Lower bounds from smaller clusters, for charges (+2, −1, −1, −1) of masses (10, 5, 1, 1) in a plane

Four point charges move in a continuous plane, with H = Σ pᵢ²/2mᵢ + Σᵢ<ⱼ qᵢqⱼ/rᵢⱼ and ħ = 1. Particles 1 to 4 have charges +2, −1, −1, −1 and masses 10, 5, 1, 1. E is the bottom of the spectrum, at zero total momentum, with identical particles symmetric in space. Labels such as 12 name groups of particles. Bound E by splitting H.

Bounds are rounded outwards (lower ones down, upper ones up). Gaps, and percentages of them, come from the printed numbers.

If H is split into pieces, E is at least the sum of their ground energies. An attraction −g/r with kinetic energy νk²/2, where the momentum k is conjugate to the separation, has the ground energy −2g²/ν. An isolated pair has ν = 1/mᵢ + 1/mⱼ:
attracting pairs | g | ν | energy alone
12 | 2 | 0.3 | −80/3
13, 14 | 2 | 1.1 | −80/11

Drop the repulsions (23, 24, 34) and divide each particle's kinetic energy equally among its attractions. Rounded down, the pairs get ν₁₂ = 7/30; ν₁₃ = ν₁₄ = 31/30, so E ≥ −2[4/(7/30) + 2 × 4/(31/30)] ≥ −49.770. Better, particle 1 gives all to 12. Then ν₁₂ = 0.3; ν₁₃ = ν₁₄ = 1, and E ≥ −2[4/0.3 + 2 × 4/1] ≥ −42.667.

At zero total momentum p₁ can be eliminated, and any combination Σcₙpₙ with cⱼ − cᵢ = 1 (and c₁ = 0) is conjugate to the separation of i and j. A semidefinite program picks
k₁₂ = p₂ + 0.26p₃ + 0.26p₄, ν₁₂ = 0.297
k₁₃ = 0.02p₂ + p₃ + 0.04p₄, ν₁₃ = 1.072
k₁₄ = 0.02p₂ + 0.04p₃ + p₄, ν₁₄ = 1.072
To three decimals, Σνk² is 0.298p₂² + 1.094p₃² + 1.094p₄² + 0.199p₂·p₃ + 0.199p₂·p₄ + 0.212p₃·p₄, and twice the kinetic energy is 0.3p₂² + 1.1p₃² + 1.1p₄² + 0.2p₂·p₃ + 0.2p₂·p₄ + 0.2p₃·p₄. Unrounded, the latter minus the former is positive semidefinite. So E ≥ −2[4/0.297 + 2 × 4/1.072] ≥ −41.862.

A triple can also keep part of a repulsion. Each takes a positive part of the kinetic form, which fixes its three ν (rounded here, with their shares of the isolated values; the rest of each is spent in triples that lack that pair). Its energy is at least inf (hφ)/φ for its Hamiltonian h and any φ > 0 (Barta). Here log φ is a polynomial of 255 terms in compactified distances, and Bernstein expansions verify the infimum. With optimized shares:
123 (and likewise 124): potential −1/r₁₂ − 1.16/r₁₃ + 1/r₂₃, with ν₁₂ = 0.1500 (50%), ν₁₃ = 0.4065 (37%), ν₂₃ = 0.4075 (34%). Its pair 12 alone would have −13.33, and the triple is above −13.6554.
134: potential −0.84/r₁₃ − 0.84/r₁₄ + 1/r₃₄, with ν₁₃ = 0.6898 (63%), ν₁₄ = 0.6898 (63%), ν₃₄ = 1.2069 (60%). Its pair 13 alone would have −2.046, and the triple is above −2.1034.
So E ≥ −2 × 13.6554 − 2.1034 ≥ −29.415.

From above, 200 correlated Gaussians give E ≤ −29.041, in ball arithmetic. Relative to that energy:
pieces | E ≥ | gap | seconds
pairs, equal shares | −49.770 | 71% | –
pairs, tuned shares | −42.667 | 47% | –
pairs, mixed momenta | −41.862 | 44% | 0.03
triples | −29.415 | 1.3% | 51
Thus −29.415 ≤ E ≤ −29.041, from the row for triples. Triples close 97% of the gap that pairs leave.

The rest is uncertified. The triples' own trial energies add up to −29.255, so up to about 43% of their gap comes from bounding them, and the rest from the splitting. With the repulsions dropped, the best triples would give about −41.5. In the Gaussian state the repulsion is 5.56 (23, 24) and 1.24 (34), or 53% of the pairs' gap of 12.821. Each triple's mean in that state exceeds its bound. The last column is the loss, relative to |E|, of the best splitting without that triple and its copies.
triple | mean | excess, over all copies | loss without it
123 (×2) | −13.5186 | 0.2736 | 29%
134 | −2.0042 | 0.0992 | 5.7%

The relaxations' optimal ⟨1/r⟩, beside the Gaussian state's:
pairs | coupling | pairs' optimum | triples' optimum | Gaussians
12 | −2 | 26.9 | 26 | 26.4
13, 14 | −2 | 7.46 | 3.1 | 3.01
23, 24 | +1 | dropped | 2.7 | 2.78
34 | +1 | dropped | 1.1 | 1.24